A waveguide of width 4 with three bulges

x | 0 | 1 | 3 | 5 | 11 | 12 | 14 | 15 | 16 | 19 | 20 | 22 | 25
ceiling | 4 | 6 | 3 | 3 | 2 | 5 | 3 | 3 | 5 | 7 | 5 | 5 | 4
floor | 0 | 0 | 0 | 0 | 0 | 0 | 0 | 0 | 0 | 0 | 0 | 0 | 0

Two hard walls run straight between these heights, and level beyond them. Bound the eigenvalues λₙ of −∇² below the continuum.

Bounds are rounded outwards (lower ones down, upper ones up), and all levels with the potential V are rounded down. Gaps and percentages come from the printed numbers.

The continuum's edge is π²/16 = 0.6168503. A cross-section of width w costs at least V = π²/w², so the lowest level of −f″ + Vf is a lower bound. Trial states f(x) times the local transverse ground state instead see W = V + (π²(a² + ab + b²)/3 + (a − b)²/4)/w², where a and b are the floor's and ceiling's slopes. So every level of −f″ + Wf is an upper bound (Born–Huang).

x | w | a, b | Ww²
0 to 1 | 4 to 6 | 0, 2 | 7π²/3 + 1 = 24.03
1 to 3 | 6 to 3 | 0, −3/2 | 7π²/4 + 9/16 = 17.83
3 to 5 | 3 | 0, 0 | π² = 9.870
5 to 11 | 3 to 2 | 0, −1/6 | 109π²/108 + 1/144 = 9.968
11 to 12 | 2 to 5 | 0, 3 | 4π² + 9/4 = 41.73
12 to 14 | 5 to 3 | 0, −1 | 4π²/3 + 1/4 = 13.41
14 to 15 | 3 | 0, 0 | π² = 9.870
15 to 16 | 3 to 5 | 0, 2 | 7π²/3 + 1 = 24.03
16 to 19 | 5 to 7 | 0, 2/3 | 31π²/27 + 1/9 = 11.44
19 to 20 | 7 to 5 | 0, −2 | 7π²/3 + 1 = 24.03
20 to 22 | 5 | 0, 0 | π² = 9.870
22 to 25 | 5 to 4 | 0, −1/3 | 28π²/27 + 1/36 = 10.26

At the energy edge − κ², the solution that decays on the left starts with f′/f = κ. By Sturm, a level lies lower exactly if f has a node or ends with f′/f < −κ. In unit steps, integrate with each step's least V at κ = 0.51, and with its largest W at κ = 0.23. The integration carries unrounded values.

to x | w there | least V | f′/f | largest W | f′/f
1 | 6 | 0.274 | 0.279 | 1.502 | 0.810
2 | 9/2 | 0.274 | 0.151 | 0.881 | 0.633
3 | 3 | 0.487 | 0.241 | 1.982 | 1.125
4 | 3 | 1.097 | 0.703 | 1.097 | 0.806
5 | 3 | 1.097 | 0.830 | 1.097 | 0.747
6 | 17/6 | 1.097 | 0.855 | 1.242 | 0.808
7 | 8/3 | 1.229 | 0.921 | 1.402 | 0.897
8 | 5/2 | 1.388 | 1.003 | 1.595 | 0.999
9 | 7/3 | 1.579 | 1.094 | 1.831 | 1.112
10 | 13/6 | 1.813 | 1.196 | 2.123 | 1.237
11 | 2 | 2.102 | 1.312 | 2.492 | 1.379
12 | 5 | 0.395 | 0.588 | 10.432 | 3.137
13 | 4 | 0.395 | 0.396 | 0.838 | 0.874
14 | 3 | 0.617 | 0.466 | 1.490 | 0.949
15 | 3 | 1.097 | 0.773 | 1.097 | 0.775
16 | 5 | 0.395 | 0.460 | 2.670 | 1.404
17 | 17/3 | 0.307 | 0.279 | 0.458 | 0.527
18 | 19/3 | 0.246 | 0.127 | 0.356 | 0.194
19 | 7 | 0.201 | −0.032 | 0.285 | −0.094
20 | 5 | 0.201 | −0.203 | 0.961 | 0.281
21 | 5 | 0.395 | −0.207 | 0.395 | 0.078
22 | 5 | 0.395 | −0.213 | 0.395 | −0.093
23 | 14/3 | 0.395 | −0.223 | 0.471 | −0.209
24 | 13/3 | 0.453 | −0.165 | 0.547 | −0.287
25 | 4 | 0.526 | −0.006 | 0.641 | −0.293

The first ends above −0.51 with no node, so no level is below 0.3567. The second ends below −0.23, so λ₁ ≤ 0.5640. These and finer steps give these levels, where with V only the first is a bound:

step | levels with V | with W
1 | 0.3624, 0.5552, 0.5806 | 0.5611
1/4 | 0.3885, 0.5972, 0.6021 | 0.5161
1/32 | 0.3974, 0.60775, 0.60840 | 0.5030

Cutting off a lead 1.5 widths down with a Robin wall of coefficient κ leaves a tail that costs at least its threshold minus κ². So λₙ is at least the smaller of that and the cut region's n-th level, which finite elements bound by Lehmann–Goerisch. The same functions, with tails that decay at the rate κ, give upper bounds. Binding is the edge minus the upper bound.

n | κ | lower | upper | binding/edge | gap/binding
1 | 0.4179 | 0.442142 | 0.442149 | 28.3% | 0.0040%

Neumann cuts at x = 0 and 25 leave level 2 at or above 0.6272, so exactly one level lies below the edge. Of the binding energy of λ₁, in steps of 1/32, V gives 126%, and W gives 65%. The stepped V also has two spurious levels.